Pairing of 38 active electrons in levels of a periodic 4×6 tight-binding lattice: quasi-spin bounds

Above one frozen level, the model keeps seven levels at ε = 0, 1, 2, 3, 4, 5, 6 (in model units), with room for Ω = 2, 2, 6, 2, 6, 2, 2 time-reversed pairs. All 38 electrons are paired (seniority 0). With p_j pairs in level j, and S₊ = Σ S_j₊ creating a pair in any state,
H = 2 p₂ + 4 p₃ + 6 p₄ + 8 p₅ + 10 p₆ + 12 p₇ − G S₊S₋, G = 0.4.
Bound the lowest energy E in this sector.

Bounds are rounded outwards (lower ones down, upper ones up), and the terms that go into them to the safe side. Gaps come from the printed numbers, unless stated otherwise.

The levels are quasi-spins 1, 1, 3, 1, 3, 1, 1, with S_j₊S_j₋ = p_j(Ω_j − p_j + 1). The Fermi sea p = (2, 2, 6, 2, 6, 1, 0) gives E ≤ 98 − 0.4·(2·1 + 2·1 + 6·1 + 2·1 + 6·1 + 1·2) = 90. The total quasi-spin is ≤ 11, so its Casimir gives S₊S₋ ≤ 19·4 = 76 and E ≥ 98 − 0.4·76 = 67.6. The state φ that attains 76 fills each level to 19/22, and has energy (19/22)·132 − 30.4 ≤ 83.60.

Schur complement. The state φ draws 19 of 22 places without replacement, so its energy variance is (19·3/21)·[1048/22 − (132/22)²] ≤ 31.585. Orthogonal to φ the quasi-spin is ≤ 10, so S₊S₋ ≤ 18·3 and H ≥ 98 − 0.4·54 = 76.4. The lower root of (83.6 − E)(76.4 − E) = 31.585 gives E ≥ 73.32.

Hole pairs as bosons. The full levels have Σ 2ε_jΩ_j = 132, and S₊S₋ = S₋S₊ + 16. Since Ω_j − p_j ≥ S_j₋S_j₊/Ω_j, Cauchy–Schwarz shows that each of the 3 missing pairs takes away at most z, for any z > 12 with G Σ Ω_j/(z − 2ε_j) ≤ 1. At z = 16.149 that sum is 0.4·(2/16.149 + 2/14.149 + 6/12.149 + 2/10.149 + 6/8.149 + 2/6.149 + 2/4.149) < 1, so E ≥ 132 − 6.4 − 3·16.149 ≥ 77.15.

Two-level pieces. Write H as a sum of six pieces, each with one step of the spectrum and a share of G, so that E is at least the sum of their minima. With q pairs above level k, a piece is tridiagonal in q, for two quasi-spins that Perron–Frobenius makes maximal.
k | piece | quasi-spins | q | lowest ≥
1 | 2 q − 0.004 S₊S₋ | 1, 10 | 17 to 19 | 33.719
2 | 2 q − 0.004 S₊S₋ | 2, 9 | 15 to 18 | 29.742
3 | 2 q − 0.084 S₊S₋ | 5, 6 | 9 to 12 | 13.173
4 | 2 q − 0.096 S₊S₋ | 6, 5 | 7 to 10 | 8.784
5 | 2 q − 0.108 S₊S₋ | 9, 2 | 1 to 4 | −2.297
6 | 2 q − 0.104 S₊S₋ | 10, 1 | 0 to 2 | −5.143
Piece 1 has diagonal (33.72, 35.776, 37.848) and off-diagonal −0.004·(√108, √76). Shifted by −33.719, its pivots are 0.00100, 0.329, 4.1 > 0.
Piece 2 has diagonal (29.744, 31.784, 33.84, 35.912) and off-diagonal −0.004·(√192, √204, √108). Shifted by −29.742, its pivots are 0.00200, 0.506, 4.09, 6.2 > 0.
Piece 6 has diagonal (−3.952, −3.824, −3.28) and off-diagonal −0.104·(√76, √108). Shifted by 5.143, its pivots are 1.19, 0.629, 0.0053 > 0.
Summing all six, E ≥ 77.97.

Barta. No off-diagonal element of H is positive, so E is at least the least local energy Hψ/ψ of any ψ > 0. With the amplitude Π x_j^p_j on each placement of the 19 pairs, Hψ/ψ = Σ 2ε_j p_j − G[19 + (Σ p_j/x_j)(Σ (Ω_j − p_j) x_j)]. For x = 1, 0.876, 0.752, 0.629, 0.504, 0.382, 0.259, the five lowest of the 79 fillings p and the highest are
(2, 2, 6, 2, 6, 1, 0): 98 − 0.4·(19 + 29.9641·0.9) ≥ 79.612
(2, 2, 6, 2, 5, 0, 2): 104 − 0.4·(19 + 33.0842·1.268) ≥ 79.619
(2, 2, 5, 0, 6, 2, 2): 116 − 0.4·(19 + 35.7945·2.01) ≥ 79.621
(2, 2, 6, 2, 3, 2, 2): 108 − 0.4·(19 + 34.3515·1.512) ≥ 79.624
(2, 2, 3, 2, 6, 2, 2): 120 − 0.4·(19 + 36.3145·2.256) ≥ 79.629
(0, 2, 6, 2, 6, 2, 1): 120 − 0.4·(19 + 34.4429·2.259) ≥ 81.277
So E ≥ 79.612.

The projected BCS state (S₁₊ + 0.87 S₂₊ + 0.73 S₃₊ + 0.61 S₄₊ + 0.48 S₅₊ + 0.36 S₆₊ + 0.26 S₇₊)¹⁹|0⟩/19! has a squared norm of about 2.11×10⁻⁶, the t¹⁹ coefficient of (1 + t)² (1 + 0.7569 t)² (1 + 0.5329 t)⁶ (1 + 0.3721 t)² (1 + 0.2304 t)⁶ (1 + 0.1296 t)² (1 + 0.0676 t)². It has ⟨p⟩ ≈ 1.92, 1.90, 5.58, 1.80, 5.09, 1.50, 1.19 and, from unrounded values, Σ 2ε_j⟨p_j⟩ ≤ 107.02743 and ⟨S₊S₋⟩ ≥ 67.46804, so E ≤ 107.02743 − 0.4·67.46804 ≤ 80.0403. Barta's least and greatest local energies Hψ/ψ for a converged ψ > 0 (79 components, 30 ms) give 80.0362 ≤ E ≤ 80.0363, with ⟨p⟩ ≈ 1.93, 1.90, 5.59, 1.80, 5.09, 1.50, 1.18. That upper bound is a gain of 9.9637 on the sea, of which this projected state misses 0.040%.

The column G = 0.4 gives the gap from each lower bound above to 80.0363, as a share of that gain. The other two use their own gains, and retuned, unrounded bounds.
method | G = 0.1 | G = 0.4 | G = 1.6 | time
Casimir | 1752% | 125% | 20% | <1 ms
Schur | 1686% | 67% | 0.84% | <1 ms
bosons | 100% | 29% | 12% | 0.2 s
two-level pieces | 333% | 21% | 1.0% | 0.2 s
Barta | 105% | 4.3% | 0.12% | 40 ms